The ground-state spin of V₁₅ as a triangulated polyhedron with 15 vertices

All 15 sites are V⁴⁺ (s = 1/2). H = Σ J Sᵢ·Sⱼ over 39 bonds (model values, cm⁻¹):
J = 20 on the path 1–2–…–15, 1–3, 1–5, 1–6, 2–4, 2–5, 3–6, 4–6, 4–7, 4–8, 5–8, 5–9, 6–9, 7–9, 7–13, 7–14, 8–10, 8–14, 9–13, 10–12, 10–13, 10–14, 11–14, 11–15, 12–15, 13–15
Without diagonalizing, which total spin from 1/2 to 15/2 has the least energy E(S)? M is the total Sᶻ.

Bounds are rounded outwards (lower ones down, upper ones up). Differences and the percentage come from the printed bounds.

Lieb–Mattis fails on the loop 1–2–3–1, with its 3 antiferromagnetic bonds. A best collinear state turns 2, 6, 8, 11, 13 down and frustrates 13 bonds, for an energy −195 + 2×65 = −65 and |M| = 5/2. Others tie with it at |M| = 1/2 and 3/2. A matrix-product state certifies E(1/2) ≤ −156.97. Any sector with a lower bound above that is out.

Split H − 60M into solvable pieces, whose minima add up to a lower bound. S(A) sums the spins on the sites A. M′ is a piece's own M:
  10 S(1,2,5)² − 30M′ is least at spin 1/2: 10×0.75 − 30×(1/2) = −7.5; likewise S(1,3,6)², S(2,3,4)², S(10,11,12)², S(11,14,15)² and S(12,13,15)²
  10 S(4,5,8)² − 15M′ is least at spin 1/2: 10×0.75 − 15×(1/2) = 0; likewise S(4,6,7)², S(5,6,9)², S(7,13,14)², S(8,10,14)² and S(9,10,13)²
  10 S(7,8,9)² − 30M′ is least at spin 1/2: 10×0.75 − 30×(1/2) = −7.5
The pieces' fields total 2×30 = 60 on 1, 2, 3, 11, 12, 15; 30 + 2×15 = 60 on 4…10, 13, 14. Subtract the squares' s(s+1) terms, 292.5. The sum is −6×7.5 − 7.5 − 292.5 = −345, so at M = S, E(S) ≥ −345 + 60S. That reaches −156.97 at S ≈ 3.13, and excludes S ≥ 7/2.

A moment bound minimizes ⟨H⟩ requiring only ⟨O†O⟩ ≥ 0 for spin polynomials O of a given degree (at degree 3, scalars and vectors on connected sites), and that S² acts as S(S+1) in the moments used. Optimality adds two facts about a sector's lowest state: ⟨[H, Sᵢ·Sⱼ×Sₖ]⟩ = 0, and ⟨[O, [H, O]]⟩ ≥ 0 for O = Σ c Sᵢ·Sⱼ. Certified bounds on E(S) (costs are for S = 1/2), with a dash where one wasn't run:
S | multiplets | degree 1 (15 moments, <0.1 s) ≥ | degree 2 (401, 0.7 s) ≥ | + optimality (401, 1 s) ≥ | + degree 3 (3278, 18 s) ≥ | trial ≤
1/2 | 1430 | −288.97 | −163.48 | −162.30 | −158.39 | −156.97
3/2 | 2002 | −274.81 | −148.76 | −147.01 | −143.16 | −139.58
5/2 | 1638 | −251.08 | −121.72 | – | – | –
The spins not listed are already excluded.

Degree 1 removes none; degree 2 removes S = 3/2 and 5/2. E(1/2) is enclosed to 1.42 cm⁻¹ (0.90% of 156.97). So the ground state has S = 1/2. The lowest level of another spin lies between −143.16 + 156.97 = 13.81 and −139.58 + 158.39 = 18.81 cm⁻¹ higher.

Uncertified, symmetrized ⟨Sᵢ·Sⱼ⟩ at S = 1/2 in the last relaxation (trial state in brackets), for one bond of each symmetry class: −0.24 (−0.24) on 1–2, −0.22 (−0.22) on 1–5, −0.19 (−0.20) on 4–5, −0.18 (−0.17) on 4–7, −0.20 (−0.20) on 7–8.